Onsager's lower bound for Hg⁴⁹⁺

Hg⁴⁹⁺ (gallium-like mercury) has 31 electrons and a fixed nucleus, with H = Σᵢ(−½∇ᵢ² − 80/rᵢ) + W (continuum, nonrelativistic, atomic units), where W sums 1/rᵢⱼ over 465 pairs. Bound its lowest energy E by replacing W with a one-electron potential.

Bounds are rounded outwards (lower ones down, upper ones up). Gaps and percentages come from the printed numbers.

The Hartree–Fock determinant [Ar] 3d¹⁰ 4s² 4p ²P° gives E ≤ −16672. Its repulsion, 2876, is a spherical Hartree energy of 3124 less X = 248 for exchange and self-interaction. Dropping W leaves hydrogenic shells with 2, 8, 18 and 3 electrons, so E ≥ −80²(2/2 + 8/8 + 18/18 + 3/32) = −19800.

Smear each electron into a unit cloud ∝ exp(−|x − xᵢ|²/s²). By Newton's theorem two clouds repel by at most 1/rᵢⱼ, and the 31 clouds minus any screening charge σ have positive Coulomb energy, a square that we drop. If σ is a sum of Gaussians with charges q and radii a,

W ≥ Σᵢu(rᵢ) − D,  u(r) = Σq erf(r/√(a² + s²))/r − 1/(√(2π)s),  D = ΣΣqq′/√(π(a² + a′²)).

The electrons are now independent, so E is at least the sum of the 31 lowest levels of −½∇² − 80/r + u, less D. One Gaussian, with q = 27.7, a = 0.11 and s = 0.039, makes u = 27.7 erf(r/√0.013621)/r − 1/(0.039√(2π)) and D = 27.7²/(0.11√(2π)) ≤ 2782.77. Sturm counts bound the levels from below, per electron: 1s² −2945.43, 2s² −578.47, 2p⁶ −569.22, 3s² −211.34, 3p⁶ −203.67, 3d¹⁰ −185.66, 4s² −114.52, 4p −111.24, so E ≥ −14304.70 − 2782.77 ≥ −17088.

Mean radii run from 0.019 to 0.38, so let each electron take, at each r, the allowed s that makes u largest. Each row refits the parameters (the first four rows start from the later ones), and its gap is measured from −16672.

Gaussians in σ | total charge | allowed widths | E ≥ | gap | gap/X | seconds
1 | 27.7 | 0.039 | −17088 | 416 | 1.68 | 0.8
4 | 31.02 | 0.035 | −17033 | 361 | 1.46 | 1
4 | 31.13 | 0.023, 0.057 | −16949 | 277 | 1.12 | 0.8
4 | 31 | 0.019, 0.037, 0.072 | −16929 | 257 | 1.04 | 1
1 | 26.6 | all | −17011 | 339 | 1.37 | 0.5
2 | 29.7 | all | −16910 | 238 | 0.960 | 0.7
3 | 30.4 | all | −16904 | 232 | 0.935 | 2
4 | 30.9 | all | −16903 | 231 | 0.931 | 3

Of the first row's gap, more Gaussians alone remove 13%, free widths alone 19%, and both 44%.

With the single width 0.035, (q, a) = (0.92, 0.036), (6.1, 0.055), (18.7, 0.14), (5.3, 0.28) gives D ≤ 2906.70 and, per electron, the lower bounds 1s² −2923.60, 2s² −573.34, 2p⁶ −560.97, 3s² −206.71, 3p⁶ −199.35, 3d¹⁰ −183.37, 4s² −108.73, 4p −105.41, so E ≥ −14125.79 − 2906.70 ≥ −17033.

The last row's (q, a) = (1.6, 0.018), (6.1, 0.052), (17.3, 0.14), (5.9, 0.29) gives D ≤ 2993.85 (the unrounded sum of self-energies near 56.7, 285, 853, 47.9 and cross terms near 200, 221, 36.7, 797, 138, 358). At a few radii, with one term for each Gaussian and the smeared electron's self-energy last, adding the terms as rounded:

r | best s | u(r) | screened charge 80 − ru
0.01 | 0.013 | 76 + 127 + 139 + 23 − 31 = 334 | 76.7
0.02 | 0.015 | 62 + 122 + 138 + 23 − 27 = 318 | 73.6
0.05 | 0.024 | 31.4 + 95.5 + 132.0 + 22.7 − 16.6 = 265.0 | 66.8
0.1 | 0.039 | 16.0 + 59.2 + 115.8 + 21.9 − 10.2 = 202.7 | 59.7
0.2 | 0.069 | 8.0 + 30.5 + 80.4 + 19.4 − 5.8 = 132.5 | 53.5
0.5 | 0.21 | 3.20 + 12.19 + 34.42 + 11.23 − 1.90 = 59.14 | 50.4
1 | 0.45 | 1.60 + 6.09 + 17.25 + 5.85 − 0.89 = 29.90 | 50.1

Its lowest levels, beside those of the bare nucleus:

subshell | electrons | −80²/2n² | level ≥ | running sum
1s | 2 | −3200 | −2881.45 | −5762.90
2s | 2 | −800 | −567.13 | −6897.16
2p | 6 | −800 | −551.28 | −10204.84
3s | 2 | −356 | −203.38 | −10611.60
3p | 6 | −356 | −195.92 | −11787.12
3d | 10 | −356 | −181.95 | −13606.62
4s | 2 | −200 | −101.81 | −13810.24
4p | 1 | −200 | −98.47 | −13908.71

So E ≥ −13908.71 − 2993.85 ≥ −16903, and the gap of 231 is 1.4% of the upper bound's size and 8.0% of the repulsion. Deleting each Gaussian in turn, without refitting, costs 53, 310, 894 and 49.

Evaluating each step in the determinant splits the gap (uncertified):

source | first row | last row
smearing | 206.5 | 102.7
square: clouds about their spherical mean | 154.1 | 126.0
square: that mean minus σ | 49.1 | 0.2
the rest: orbital relaxation, mesh and rounding | 6.3 | 2.1

The hole energy, u minus the potential of σ, stands in for exchange. Per electron:

orbital | ⟨r⟩ | s there | exchange | hole energy | ratio
1s | 0.019 | 0.015 | −28.0 | −42.4 | 1.5
2s | 0.079 | 0.033 | −11.4 | −19.9 | 1.7
2p | 0.067 | 0.029 | −11.3 | −22.2 | 2.0
3s | 0.20 | 0.069 | −5.54 | −10.0 | 1.8
3p | 0.19 | 0.066 | −5.36 | −10.6 | 2.0
3d | 0.16 | 0.056 | −5.18 | −11.3 | 2.2
4s | 0.38 | 0.15 | −1.91 | −4.87 | 2.5
4p | 0.38 | 0.15 | −2.03 | −5.04 | 2.5

Summed over the determinant's electrons, hole energies overshoot exchange by 29, 82, 102 and 8.9 in shells n = 1, 2, 3 and 4. The gap is 2.4 times the 4p orbital's binding energy, 96.5.